Rydberg blockade on a 16-site patch of the honeycomb lattice, at detuning Δ = −1

16 atoms sit on a triangular grid of spacing 1 (dots are empty):
   .   1   2   .   .   .
 3   4   .   5   6   .
   .   7   8   .   9  10
11  12   .  13  14   .
   .  15  16   .   .   .
A radius of 1.3 blockades 18 pairs: 1–2, 1–4, 2–5, 3–4, 4–7, 5–6, 5–8, 6–9, 7–8, 7–12, 8–13, 9–10, 9–14, 11–12, 12–15, 13–14, 13–16, 15–16. No such pair may be doubly excited. In units of half the Rabi frequency, H = −Σ σˣᵢ − Δk on the allowed configurations, where k counts excited atoms and Δ = −1. Bound the lowest energy E₀.

Bounds, including those on Hψ/ψ, ⟨k⟩ and the cliques' levels, are rounded outwards (lower ones down, upper ones up). Widths come from the printed bounds.

Keeping the blockade only inside the cliques {1,2}, {3,4}, {5,6}, {7,8}, {9,10}, {11,12}, {13,14}, {15,16} enlarges the space, which can only lower the energy. Each clique is then a superatom whose drive grows as √size, with lowest level −(−1 + √(1 + 4×2))/2 = −1, so E₀ ≥ −8×1 = −8.

Off-diagonal elements are ≤ 0, so E₀ ≥ min Hψ/ψ for any ψ > 0 (Barta). The N(k) configurations with k excitations leave at most F(k) atoms free to be excited. Take ψ = 0.5ᵏ. Then Hψ/ψ (last column) is lowest for an excited set that leaves the most free:
k | N | such a set | its free atoms | F | −k/0.5 + k − 0.5F ≥
0 | 1 | {} | {1…16} | 16 | −8
1 | 16 | {3} | {1,2,5…16} | 14 | −8
2 | 102 | {1,3} | {5…16} | 12 | −8
3 | 335 | {1,3,10} | {5,6,7,8,11…16} | 10 | −8
4 | 614 | {1,3,6,10} | {7,8,11…16} | 8 | −8
5 | 642 | {1,3,5,7,11} | {9,10,13,14,15,16} | 6 | −8
6 | 383 | {1,3,5,7,10,11} | {13,14,15,16} | 4 | −8
7 | 127 | {1,3,5,7,10,11,14} | {15,16} | 2 | −8
8 | 19 | {1,3,5,7,9,11,13,15} | {} | 0 | −8
So this ψ gives E₀ ≥ −8.00. From above, ψ = 0.45ᵏ weights the rows by N×0.2025ᵏ, mostly k = 0 (8.0%), k = 1 (26.0%), k = 2 (33.5%), k = 3 (22.3%), k = 4 (8.3%) and k = 5 (1.8%). The unrounded weights give ⟨k⟩ ≥ 2.030, so E₀ ≤ −(−1 + 2/0.45)⟨k⟩ ≤ −6.99.

Now let ψ be any function of k. Barta gives E₀ ≥ −8 if every ratio r(k) = ψ(k+1)/ψ(k) has F(k)r(k) ≤ 8 + k − k/r(k−1). Rounding each down:
  r(0) = 8/16 → 0.5
  r(1) = (8 + 1 − 1/0.5)/14 → 0.5
  r(2) = (8 + 2 − 2/0.5)/12 → 0.5
  r(3) = (8 + 3 − 3/0.5)/10 → 0.5
  r(4) = (8 + 4 − 4/0.5)/8 → 0.5
  r(5) = (8 + 5 − 5/0.5)/6 → 0.5
  r(6) = (8 + 6 − 6/0.5)/4 → 0.5
  r(7) = (8 + 7 − 7/0.5)/2 → 0.5
and finally 8 + 8 − 8/0.5 ≈ 0 ≥ 0. This is a tridiagonal eigenproblem with squared off-diagonals (k+1)F(k) = 16, 28, 36, 40, 40, 36, 28, 16. Rayleigh's upper bound replaces F(k) by its mean (k+1)N(k+1)/N(k), giving 16, 2²×102/16 ≈ 25.5, 3²×335/102 ≈ 29.6, 4²×614/335 ≈ 29.3, 5²×642/614 ≈ 26.1, 6²×383/642 ≈ 21.5, 7²×127/383 ≈ 16.2, 8²×19/127 ≈ 9.57.

Barta's and Rayleigh's bounds, each optimized separately, with parameters counted after symmetry and widths relative to the 7.0851 that driving provably gains:
  ψ(k), from the two tridiagonal eigenvalues (8 parameters): [−8.0000, −6.9982], 14%
  a factor per excited atom (10 parameters): [−8.0000, −7.0748], 13%
  × a function of k (17 parameters, 0.2 s): [−7.5907, −7.0765], 7.3%
  × a factor per free atom (25 parameters, 0.3 s): [−7.1606, −7.0847], 1.1%
  × pair factors at distance 2 in the blockade graph (37 parameters, 0.7 s): [−7.1235, −7.0848], 0.55%
  eigenvector (all 2239 configurations): [−7.0852, −7.0851]

Elsewhere ψ(k) gives [−3.60, −3.42] at Δ = −4, [−11.32, −9.63] at Δ = 0, [−21.86, −19.85] at Δ = 2 and [−160.80, −160.47] at Δ = 20. For large Δ the ends approach −8Δ − 16/Δ and −8Δ − 9.57/Δ.